Ising model on the trellis lattice, with J₁, J₂, J₂′ and J₄

The infinite trellis lattice has sites (0,0), (0,1), repeated with periods (2,0) and (1,2), with metric R² = x² + 3y². Each site has a spin σ = ±1, and H = Σ J σᵢσⱼ, counting each pair once, with couplings labelled by symmetry class.

class | R² | example | pairs per site
1 | 3 | (0,0) to (0,1) | 1/2
2 | 4 | (1,−1) to (0,0) | 1
2′ | 4 | (0,0) to (2,0) | 1
4 | 12 | (3,−1) to (0,0) | 1

Bound the ground-state energy per site, E₀, for (J₁, J₂, J₂′, J₄) = (−3, −2, 2, 1), (−4, 1, 2, −2), (3, 1, 1, −1), (4, 3, 3, 1) and (−8, 2, 2, 1).

With spatial averages C = ⟨σᵢσⱼ⟩, the energy per site is E = (1/2)J₁C₁ + J₂C₂ + J₂′C₂′ + J₄C₄. An inequality that holds in every state of a small cluster can be averaged over all the cluster's symmetry images. That makes it a linear constraint on these moments in any configuration, periodic or not. Below, a, b, c, … are the values on a cluster's sites, in order, and brackets give the classes of their pairs. Each step adds a constraint that the last optimum violates, and minimizes E again. The steps were picked from a wider search, with the final certificate known.

For (−3, −2, 2, 1), E = −(3/2)C₁ − 2C₂ + 2C₂′ + C₄. Term by term, E ≥ −13/2 at the moments (C₁, C₂, C₂′, C₄) = (1, 1, −1, −1).
On the equilateral triangle a (1,−1), b (0,0), c (2,0) [ab, ac in class 2; bc in 2′], ⟨(b+c−a)²⟩ = 3 − 4C₂ + 2C₂′ ≥ 1, as the sum is odd, so L₁ = 1 − 2C₂ + C₂′ ≥ 0. It was −2 at the last optimum; now linear programming gives E ≥ −9/2 at (1, 0, −1, −1).
On the triangle a (1,−1), b (−2,0), c (0,0) [ac in 2; bc in 2′; ab in 4], (a+b+c)² ≥ 1 gives L₂ = 1 + C₂ + C₂′ + C₄ ≥ 0. It was −1; now E ≥ −23/6 at (1, 1/3, −1/3, −1).
The certificate is E + 23/6 = (4/3)L₁ + (2/3)L₂ + (3/2)(1 − C₁) + (1/3)(1 + C₄), in which no term is negative. From above, a search of periodic cells suggests σ = −1 only where x ≡ 0, 1, 2 mod 6 (12-site cell). Per cell 0 of 6, 4 of 12, 8 of 12 and 12 of 12 pairs are antiparallel, which matches the optimum, so E₀ = −23/6.
Relative to the ordering energy (a uniformly random configuration’s energy minus this one’s), 23/6, the gap went 70%, 17%, 0, and dropping one constraint reopens it to 70% (L₁) or 17% (L₂). For general couplings the multipliers are (J₂′ − J₂)/3 on L₁, (J₂ + 2J₂′)/3 on L₂, −J₁/2 on (1 − C₁) and (3J₄ − J₂ − 2J₂′)/3 on (1 + C₄). Varying J₂′ alone, the proof holds for 1 ≤ J₂′ ≤ 5/2. Above 5/2 the structure is beaten by σ = −1 only where 2x − y ≡ 0, 7 mod 8 (4-site cell), with moments (1, 0, −1, 0).

For (−4, 1, 2, −2), E = −2C₁ + C₂ + 2C₂′ − 2C₄. With L₁ and L₂, E ≥ −7 at (1, −1, −1, 1).
On the sites of L₁, (a+b+c)² ≥ 1 gives L₃ = 1 + 2C₂ + C₂′ ≥ 0. It was −2; now E ≥ −6 at (1, 0, −1, 1).
On the sites of L₂, (b+c−a)² ≥ 1 gives L₄ = 1 − C₂ + C₂′ − C₄ ≥ 0. It was −1; now E ≥ −5 at (1, −1/3, −1/3, 1).
The certificate is E + 5 = L₃ + L₄ + 2(1 − C₁) + (1 − C₄). Take σ = +1 only where x ≡ 0 mod 3 (6-site cell). Per cell 0 of 3, 4 of 6, 4 of 6 and 0 of 6 pairs are antiparallel, which matches the optimum, so E₀ = −5.
Relative to the ordering energy, 5, the gap went 40%, 20%, 0, and dropping one constraint reopens it to 40% (L₃) or 20% (L₄). As C₂ = −1/3 + (1/3)L₃ − (1/3)L₄ + (1/3)(1 − C₄), any configuration within ε of E₀ has −1/3 − (1/3)ε ≤ C₂ ≤ −1/3 + (1/3)ε.

For (3, 1, 1, −1), E = (3/2)C₁ + C₂ + C₂′ − C₄. With L₁ to L₄, E ≥ −19/6 at (−1, −1/3, −1/3, 1).
The certificate is E + 19/6 = (2/3)L₃ + (1/3)L₄ + (3/2)(1 + C₁) + (2/3)(1 − C₄). Take σ = −1 only where x + 3y ≡ 0, 1, 2 mod 6 (12-site cell). Per cell 6 of 6, 8 of 12, 8 of 12 and 0 of 12 pairs are antiparallel, which matches the optimum, so E₀ = −19/6.
Relative to the ordering energy, 19/6, dropping one constraint reopens the gap to 42% (L₃) or 11% (L₄). The simpler choice of σ = −1 only where 2x − y ≡ 0, 3 mod 8 (4-site cell) has moments (−1, 0, −1, 0), so the certificate's nonzero term is 1 − C₄ = 1, and it lies (2/3)·1 = 2/3 above the lower bound.

For (4, 3, 3, 1), E = 2C₁ + 3C₂ + 3C₂′ + C₄. With L₁ to L₄, E ≥ −5 at (−1, 0, −1, 0).
The certificate is E + 5 = L₂ + L₃ + 2(1 + C₁) + (1 + C₂′). Take σ = −1 only where 2x − y ≡ 0, 3 mod 8 (4-site cell). Per cell 2 of 2, 2 of 4, 4 of 4 and 2 of 4 pairs are antiparallel, which matches the optimum, so E₀ = −5.
Relative to the ordering energy, 5, dropping one constraint reopens the gap to 20% (L₂) or 40% (L₃). For general couplings the multipliers are J₄ on L₂, (J₂ − J₄)/2 on L₃, J₁/2 on (1 + C₁) and (2J₂′ − J₂ − J₄)/2 on (1 + C₂′). Varying J₄ alone, the proof holds for 0 ≤ J₄ ≤ 3. Above 3 the structure is beaten by σ = −1 only where y ≡ 0 mod 2 (2-site cell), with moments (−1, −1, 1, −1).

For (−8, 2, 2, 1), E = −4C₁ + 2C₂ + 2C₂′ + C₄. With L₁ to L₄, E ≥ −6 at (1, 0, −1, 0).
The certificate is E + 6 = L₂ + (1/2)L₃ + 4(1 − C₁) + (1/2)(1 + C₂′). Take σ = −1 only where 2x − y ≡ 0, 7 mod 8 (4-site cell). Per cell 0 of 2, 2 of 4, 4 of 4 and 2 of 4 pairs are antiparallel, which matches the optimum, so E₀ = −6.
Relative to the ordering energy, 6, dropping one constraint reopens the gap to 17% (L₂) or 17% (L₃). The simpler choice of σ = +1 everywhere has moments (1, 1, 1, 1), so the certificate's nonzero terms are L₂ = 4, L₃ = 4 and 1 + C₂′ = 2, and it lies 4 + (1/2)·4 + (1/2)·2 = 7 above the lower bound.

The searches whose results were kept took 0.3 s.